Three lower bounds compared for a linear rotor in an axial field

(a) A linear rotor has H = L² + V with V = −(1/2) cos θ + (1/4) cos²θ, in units of its rotational constant. E₀ is its lowest energy with L_z = 1. Bound E₀ by a solvable potential, by a factorization and by Temple's inequality.
(b) As in (a), with V = −2 cos θ + (1/4) cos²θ.

Bounds are rounded outwards (lower ones down, upper ones up), and energy variances are rounded up. Gaps, percentages and ratios of misses come from the rounded numbers as printed.

(a) Writing ψ = f(θ) sin θ e^(iϕ) turns H into −∇² + V on f, where ∇²f = f″ + 3f′ cot θ, with weight sin³θ, and V gains the constant 2. With c = cos θ ∈ [−1, 1] and the constant 2 included, V = c²/4 − c/2 + 2.

Without V, level n is n(n + 3). Since
  V − 7/4 = c²/4 − c/2 + 1/4 = (1/4)(1 − c)² ≥ 0
min–max gives E₀ ≥ 7/4.

For real W(θ), integrating ‖f′ + Wf‖² by parts gives H = A†A + U, with A = d/dθ + W and U = V + div W − W², where div W = W′ + 3W cot θ. As A†A ≥ 0, E₀ ≥ inf U, and a number lies under U if the difference can be written with no negative term. With W = a sin θ, U = (a² + 1/4)c² + (4a − 1/2)c + 2 − a², and inf U is largest near a = 0.117. For W = (1/8) sin θ,
  div W = c/2 and W² = 1/64 − c²/64
  U = 17c²/64 + 127/64
  U − 127/64 = 17c²/64 ≥ 0
so E₀ ≥ 127/64 > 1.98437.

Let E₁ be the next level in this sector. Without V, level n is n(n + 3). Since
  V − 7/4 = c²/4 − c/2 + 1/4 = (1/4)(1 − c)² ≥ 0
min–max gives E₁ ≥ 4 + 7/4 = 23/4. If E₁ ≥ ρ, then (H − E₀)(H − ρ) ≥ 0, so a state of mean energy η < ρ and variance σ² gives Temple's bounds η − σ²/(ρ − η) ≤ E₀ ≤ η.

For f = 1 + c/8, (H − 2)f = c³/32 + 3c²/16. Averaging over the normalized measure, ⟨cⁿ⁺²⟩/⟨cⁿ⟩ = (n + 1)/(n + 5) and odd moments vanish, so ⟨c²⟩ = 1/5, ⟨c⁴⟩ = 3/35 and ⟨c⁶⟩ = 1/21. Then
  ‖f‖² = ⟨c²/64 + c/4 + 1⟩ = 1/320 + 1 = 321/320
  (f, (H − 2)f) = ⟨c⁴/256 + 7c³/128 + 3c²/16⟩ = 3/8960 + 3/80 = 339/8960
  ‖(H − 2)f‖² = ⟨c⁶/1024 + 3c⁵/256 + 9c⁴/256⟩ = 1/21504 + 27/8960 = 47/15360
so η = 2 + (339/8960)/(321/320) = 6105/2996 and σ² = (47/15360)/(321/320) − (113/2996)² < 0.00163. Thus E₀ ≥ 6105/2996 − 0.00163/(23/4 − 6105/2996) > 2.03727.

So 2.03727 ≤ E₀ ≤ 2.03772, a gap of 0.020% of the height above the bottom of the well (2.29). Numerically (uncertified) E₀ ≈ 2.037551. On the same scale the lower bounds 1.75000, 1.98437 and 2.03727 miss it by 13%, 2.3% and 0.012%, and the upper by 0.0074%. Here Temple's inequality comes 0.053181/0.000281 ≈ 189 times closer than the factorization.

(b) With c = cos θ ∈ [−1, 1] and the constant 2 included, V = c²/4 − 2c + 2.

Without V, level n is n(n + 3). Since
  V − 1/4 = c²/4 − 2c + 7/4 = (1 − c)(7/4 − c/4) ≥ 0
min–max gives E₀ ≥ 1/4.

With W = (bc + a) sin θ, U = b²c⁴ + 2abc³ + (a² − b² + 5b + 1/4)c² + (−2ab + 4a − 2)c − a² − b + 2, and inf U is largest near a = 0.481 and b = −0.0809. For W = (12/25 − 2c/25) sin θ,
  div W = −2c²/5 + 48c/25 + 2/25 and W² = −4c⁴/625 + 48c³/625 − 28c²/125 − 48c/625 + 144/625
  U = 4c⁴/625 − 48c³/625 + 37c²/500 − 2c/625 + 1156/625
  U − 231/125 = (1/625)(c − 1)² + c²(1 − c)(44/625 − 4c/625) + c²/500 ≥ 0
so E₀ ≥ 231/125 = 1.848.

Without V, level n is n(n + 3). Since
  V − 1/4 = c²/4 − 2c + 7/4 = (1 − c)(7/4 − c/4) ≥ 0
min–max gives E₁ ≥ 4 + 1/4 = 17/4.

For f = 1 + c/2, (H − 2)f = c³/8 − 3c²/4. Averaging over the normalized measure, ⟨cⁿ⁺²⟩/⟨cⁿ⟩ = (n + 1)/(n + 5) and odd moments vanish, so ⟨c²⟩ = 1/5, ⟨c⁴⟩ = 3/35 and ⟨c⁶⟩ = 1/21. Then
  ‖f‖² = ⟨c²/4 + c + 1⟩ = 1/20 + 1 = 21/20
  (f, (H − 2)f) = ⟨c⁴/16 − c³/4 − 3c²/4⟩ = 3/560 − 3/20 = −81/560
  ‖(H − 2)f‖² = ⟨c⁶/64 − 3c⁵/16 + 9c⁴/16⟩ = 1/1344 + 27/560 = 47/960
so η = 2 + (−81/560)/(21/20) = 365/196 and σ² = (47/960)/(21/20) − (27/196)² < 0.0277. Thus E₀ ≥ 365/196 − 0.0277/(17/4 − 365/196) > 1.8506.

So 1.8506 ≤ E₀ ≤ 1.8623, a gap of 0.32% of the height above the bottom of the well (3.61). Numerically (uncertified) E₀ ≈ 1.85948. On the same scale the lower bounds 0.2500, 1.8480 and 1.8506 miss it by 45%, 0.32% and 0.25%, and the upper by 0.078%. Here Temple's inequality comes 0.01148/0.00888 ≈ 1.3 times closer than the factorization.